Cutting a C₁₄H₁₀ anion with one pentagon, one hexagon and one heptagon into fragments: lower bounds in the Hubbard model

The neutral parent is C₁₄H₁₀, with the SMILES C1=CC=C2C=C3C=CC=C3C=C2C=C1. Its 14 carbons, numbered in that order, have one π orbital each, and the 16 bonds are 1–2–…–14, 1–14, 4–12 and 6–10. The Hamiltonian is H = −t Σ hᵢⱼ + U Σ nᵢ↑nᵢ↓, where hᵢⱼ = Σσ (c†ᵢσ cⱼσ + h.c.) hops along a bond. Here t = 1 and U = 12, so energies are in units of t.

We bound E₀, the lowest energy of this finite lattice model with 15 π electrons, using interacting pieces of at most seven atoms.

Bounds are rounded outwards (lower ones down, upper ones up, after a tiny safety margin that can shift even round values). Gaps and percentages come from the printed numbers.

From above, the best determinant found, with Sᶻ = 3/2, gives 8.259 and a matrix-product state of bond dimension 200 gives E₀ ≤ 6.523, with a hopping energy of −8.43. For a lower bound, put xᵢ = nᵢ − 1 and qᵢ = xᵢ²/2. Since Σxᵢ = 1, the on-site terms equal 12Σqᵢ + 6, and any multiple μ(Σxᵢ − 1) can be subtracted. If H is cut into pieces, E₀ is at least the sum of their lowest eigenvalues, each taken over all electron numbers N and spins S (Anderson's bound).

Start with the bonds. Each term is shared equally among those of the 16 pieces that contain it. Here μ = 5.4, which leaves a constant of 11.4. Like pieces share a row.

piece | how many | N, S | energy ≥
−h₁₂ + 6(q₁ + q₂) − 2.7(x₁ + x₂) | 6 | 3, 1/2 | −0.701
−h₃₄ + 6q₃ + 4q₄ − 2.7x₃ − 1.8x₄ | 8 | 3, 1/2 | −0.752
−h₄,₁₂ + 4(q₄ + q₁₂) − 1.8(x₄ + x₁₂) | 2 | 2, 0 | −0.829

So E₀ ≥ 11.4 − 6×0.701 − 8×0.752 − 2×0.829 = −0.480. The pieces' ground states disagree: ⟨q₄⟩ is 0.073 in {4, 12} but 0.262 in {4, 5} (the symmetry-averaged trial state has 0.064). Moving a little of a term to the piece where it contributes the higher energy raises the sum.

The next table tunes the shares, then adds a free-electron piece that spans the whole graph (its minimum is −Σ|one-electron levels|), and then lets overlapping pieces trade terms Sᵢ·Sⱼ, xᵢxⱼ and longer hops that cancel in the sum. Each entry has its own tuned μ.

pieces | how many | atoms in each | equal | tuned | free piece | trades | gap/hopping energy | seconds
bonds | 16 | 2 | 0.19 | 0.23 | 0.42 | 0.42 | 72% | 2.0
stars (an atom and its neighbours) | 14 | 3–4 | 4.13 | 5.02 | 5.02 | 5.03 | 18% | 4.7
connected triples | 22 | 3 | 3.60 | 4.10 | 4.10 | 4.12 | 29% | 4.7
pentagons, hexagons and heptagons | 3 | 5–7 | 5.56 | 5.65 | 5.65 | 5.67 | 10% | 65
connected sets of four | 34 | 4 | 3.95 | 5.21 | 5.21 | 5.36 | 14% | 26
bonds with all their neighbours | 16 | 4–6 | 4.55 | 5.49 | 5.49 | 5.63 | 11% | 29

For the pentagons, hexagons and heptagons, the three steps remove 9%, 0% and 2% of the equal shares' gap.

Here is a whole certificate on the pentagons, hexagons and heptagons, with the shares from the column “tuned” rounded. Here μ = 4, which leaves a constant of 10. A piece's slack is its mean in the trial state less its bound.

piece | copies | N, S | energy ≥ | slack
−(h₁₂ + h₁,₁₄ + h₂₃ + h₃₄ + h₁₂,₁₃ + h₁₃,₁₄) − 0.6h₄,₁₂ + 12(q₁ + q₂ + q₃ + q₁₃ + q₁₄) + 6.2(q₄ + q₁₂) − 4(x₁ + x₂ + x₃ + x₁₃ + x₁₄) − 2.3(x₄ + x₁₂) | 1 | 7, 1/2 | −1.661 | 0.312
−(h₄₅ + h₅₆ + h₁₀,₁₁ + h₁₁,₁₂) − 0.4h₄,₁₂ − 0.5h₆,₁₀ + 5.8(q₄ + q₁₂) + 12(q₅ + q₁₁) + 5.6(q₆ + q₁₀) − 1.7(x₄ + x₁₂) − 4(x₅ + x₁₁) − 2(x₆ + x₁₀) | 1 | 6, 0 | −1.550 | 0.392
−(h₆₇ + h₇₈ + h₈₉ + h₉,₁₀) − 0.5h₆,₁₀ + 6.4(q₆ + q₁₀) + 12(q₇ + q₈ + q₉) − 2(x₆ + x₁₀) − 4(x₇ + x₈ + x₉) | 1 | 5, 1/2 | −1.172 | 0.201

So E₀ ≥ 10 − 1.661 − 1.550 − 1.172 = 5.617. The slacks add up to 0.905, which is this certificate's gap up to rounding, and 43% of that lies in the piece on {4, 5, 6, 10, 11, 12}. The best entry in the table of all the cuts gives 5.67 ≤ E₀ ≤ 6.523.